The fourth gap of the optical superlattice 4 cos 2x − 4 cos 4x − 6 cos 6x − 10 cos 8x

An atom on the infinite line has H = −d²/dx² + V with V = 4 cos 2x − 4 cos 4x − 6 cos 6x − 10 cos 8x, of period π, in recoil units. Bound the gap between bands 4 and 5.

Bounds are rounded outwards (lower ones down, upper ones up). Percentages, and bounds on the gap for this V, come from the printed numbers.

V is even, so by Floquet theory gap n lies between the levels aₙ and bₙ that grow out of cos nx and sin nx. Here they are a₄ and b₄, of period π. Subdividing the period proves V ≥ v = −16.1, against −24 from the amplitudes alone.

a₄ is the third level among 1, cos 2x, cos 4x, …, where
V × 1 = 4 cos 2x − 4 cos 4x − 6 cos 6x − 10 cos 8x
V cos 2x = 2 − 2 cos 2x − cos 4x − 7 cos 6x − 3 cos 8x − 5 cos 10x
V cos 4x = −2 − cos 2x − 5 cos 4x + 2 cos 6x − 2 cos 8x − 3 cos 10x − 5 cos 12x
V cos 6x = −3 − 7 cos 2x + 2 cos 4x + 2 cos 8x − 2 cos 10x − 3 cos 12x − 5 cos 14x
Twice the mean of f(H − E)g, for f and g up to cos 6x, is the matrix

  [−2E, 4, −4, −6]
  [4, 2 − E, −1, −7]
  [−4, −1, 11 − E, 2]
  [−6, −7, 2, 36 − E]

At E = 11.4 its pivots in Gaussian elimination (exact in sign) are −22.8, −8.70, 0.635 and −0.113. As three are negative, min–max gives a₄ < 11.4. On the omitted waves H − E ≥ q² + v − E, where q ≥ 8 is the wave number. So the Schur complement is at least the matrix minus Σ uuᵀ/(q² + v − E), with u each wave's column of couplings. For the lower bound take E = 11.15:

omitted | u | denominator
cos 8x | (−10, −3, −2, 2) | 64 − 16.1 − 11.15 = 36.75
cos 10x | (0, −5, −3, −2) | 100 − 16.1 − 11.15 = 72.75
cos 12x | (0, 0, −5, −3) | 144 − 16.1 − 11.15 = 116.75
cos 14x | (0, 0, 0, −5) | 196 − 16.1 − 11.15 = 168.75

The entries that change are
(1, 1): −22.3 − 100/36.75 ≈ −25.02109
(1, 2): 4 − 30/36.75 ≈ 3.18367
(1, 3): −4 − 20/36.75 ≈ −4.54422
(1, 4): −6 + 20/36.75 ≈ −5.45578
(2, 2): −9.15 − 9/36.75 − 25/72.75 ≈ −9.73854
(2, 3): −1 − 6/36.75 − 15/72.75 ≈ −1.36945
(2, 4): −7 + 6/36.75 − 10/72.75 ≈ −6.97419
(3, 3): −0.15 − 4/36.75 − 9/72.75 − 25/116.75 ≈ −0.59669
(3, 4): 2 + 4/36.75 − 6/72.75 − 15/116.75 ≈ 1.89789
(4, 4): 24.85 − 4/36.75 − 4/72.75 − 9/116.75 − 25/168.75 ≈ 24.46094

The pivots become −25.0, −9.33, 0.635 and 0.220. As only two are negative, a₄ ≥ 11.15.

b₄ is the second level among sin 2x, sin 4x, sin 6x, …, where
V sin 2x = 2 sin 2x + 5 sin 4x + 3 sin 6x − 3 sin 8x − 5 sin 10x
V sin 4x = 5 sin 2x + 5 sin 4x + 2 sin 6x − 2 sin 8x − 3 sin 10x − 5 sin 12x
V sin 6x = 3 sin 2x + 2 sin 4x + 2 sin 8x − 2 sin 10x − 3 sin 12x − 5 sin 14x
V sin 8x = −3 sin 2x − 2 sin 4x + 2 sin 6x + 2 sin 10x − 2 sin 12x − 3 sin 14x − 5 sin 16x
Up to sin 8x the matrix is

  [6 − E, 5, 3, −3]
  [5, 21 − E, 2, −2]
  [3, 2, 36 − E, 2]
  [−3, −2, 2, 64 − E]

At E = 21.76 its pivots are −15.8, 0.826, 4.27 and −1.34. As two are negative, b₄ < 21.76. For the lower bound take E = 21.37:

omitted | u | denominator
sin 10x | (−5, −3, −2, 2) | 100 − 16.1 − 21.37 = 62.53
sin 12x | (0, −5, −3, −2) | 144 − 16.1 − 21.37 = 106.53
sin 14x | (0, 0, −5, −3) | 196 − 16.1 − 21.37 = 158.53
sin 16x | (0, 0, 0, −5) | 256 − 16.1 − 21.37 = 218.53

The entries that change are
(1, 1): −15.37 − 25/62.53 ≈ −15.7698081
(1, 2): 5 − 15/62.53 ≈ 4.7601151
(1, 3): 3 − 10/62.53 ≈ 2.8400768
(1, 4): −3 + 10/62.53 ≈ −2.8400768
(2, 2): −0.37 − 9/62.53 − 25/106.53 ≈ −0.7486066
(2, 3): 2 − 6/62.53 − 15/106.53 ≈ 1.7632407
(2, 4): −2 + 6/62.53 − 10/106.53 ≈ −1.9979163
(3, 3): 14.63 − 4/62.53 − 9/106.53 − 25/158.53 ≈ 14.3238486
(3, 4): 2 + 4/62.53 − 6/106.53 − 15/158.53 ≈ 1.9130278
(4, 4): 42.63 − 4/62.53 − 4/106.53 − 9/158.53 − 25/218.53 ≈ 42.3573102

The pivots become −15.8, 0.688, 4.86 and 0.0146. As only one is negative, b₄ ≥ 21.37.

So 9.97 ≤ b₄ − a₄ ≤ 10.61. With other numbers of waves in each sector:

waves | a₄ | b₄ | uncertainty/gap | time
3 | [10.5, 12.0] | [21.23, 21.98] | 22% | 8 ms
4 | [11.15, 11.40] | [21.37, 21.76] | 6.2% | 7 ms
5 | [11.15, 11.40] | [21.41, 21.60] | 4.3% | 7 ms
6 | [11.17, 11.34] | [21.4405, 21.4452] | 1.7% | 7 ms
7 | [11.1897, 11.1928] | [21.4407, 21.4427] | 0.050% | 3 ms
8 | [11.18995, 11.19032] | [21.44087, 21.44131] | 0.0079% | 7 ms
9 | [11.18996, 11.19019] | [21.440898, 21.440975] | 0.0030% | 2 ms
10 | [11.189977, 11.190043] | [21.44090155, 21.44090236] | 0.00065% | 7 ms

The gap therefore lies in [10.25085855, 10.25092536]. Against b₄ ≈ 21.4409, the upper bound from four waves, 21.7534, is 0.3125 too high and the lower one, 21.3700, is 0.0709 too low. Using the smallest denominator throughout would leave it 0.2020 too low. Aronszajn's projection of V − v on the same waves leaves it 0.0607 too low.

Perturbatively, a₄ − b₄ is about twice the amplitude for scattering from wave number −4 to 4. Keeping only forward steps:
−4 → −2 → 0 → 2 → 4: 2×2×2×2/(12×16×12) ≈ 0.00694
−4 → −2 → 0 → 4: 2×2×(−2)/(12×16) ≈ −0.0417
−4 → −2 → 2 → 4: 2×(−2)×2/(12×12) ≈ −0.0556
−4 → −2 → 4: 2×(−3)/12 ≈ −0.500
−4 → 0 → 2 → 4: (−2)×2×2/(16×12) ≈ −0.0417
−4 → 0 → 4: (−2)×(−2)/16 ≈ 0.250
−4 → 2 → 4: (−3)×2/12 ≈ −0.500
−4 → 4: −5
Twice their sum is about −11.8, which is 1.15 times the true value.

Changing one amplitude:

amplitude of cos 8x | a₄ − b₄
10 | [6.97, 6.98]
0 | [−1.66, −1.65]
−5 | [−5.95, −5.94]
−10 | [−10.3, −10.2]
−20 | [−19.0, −18.9]
−30 | [−27.8, −27.7]

The change of sign proves that gap 4 closes for some amplitude between 0 and 10.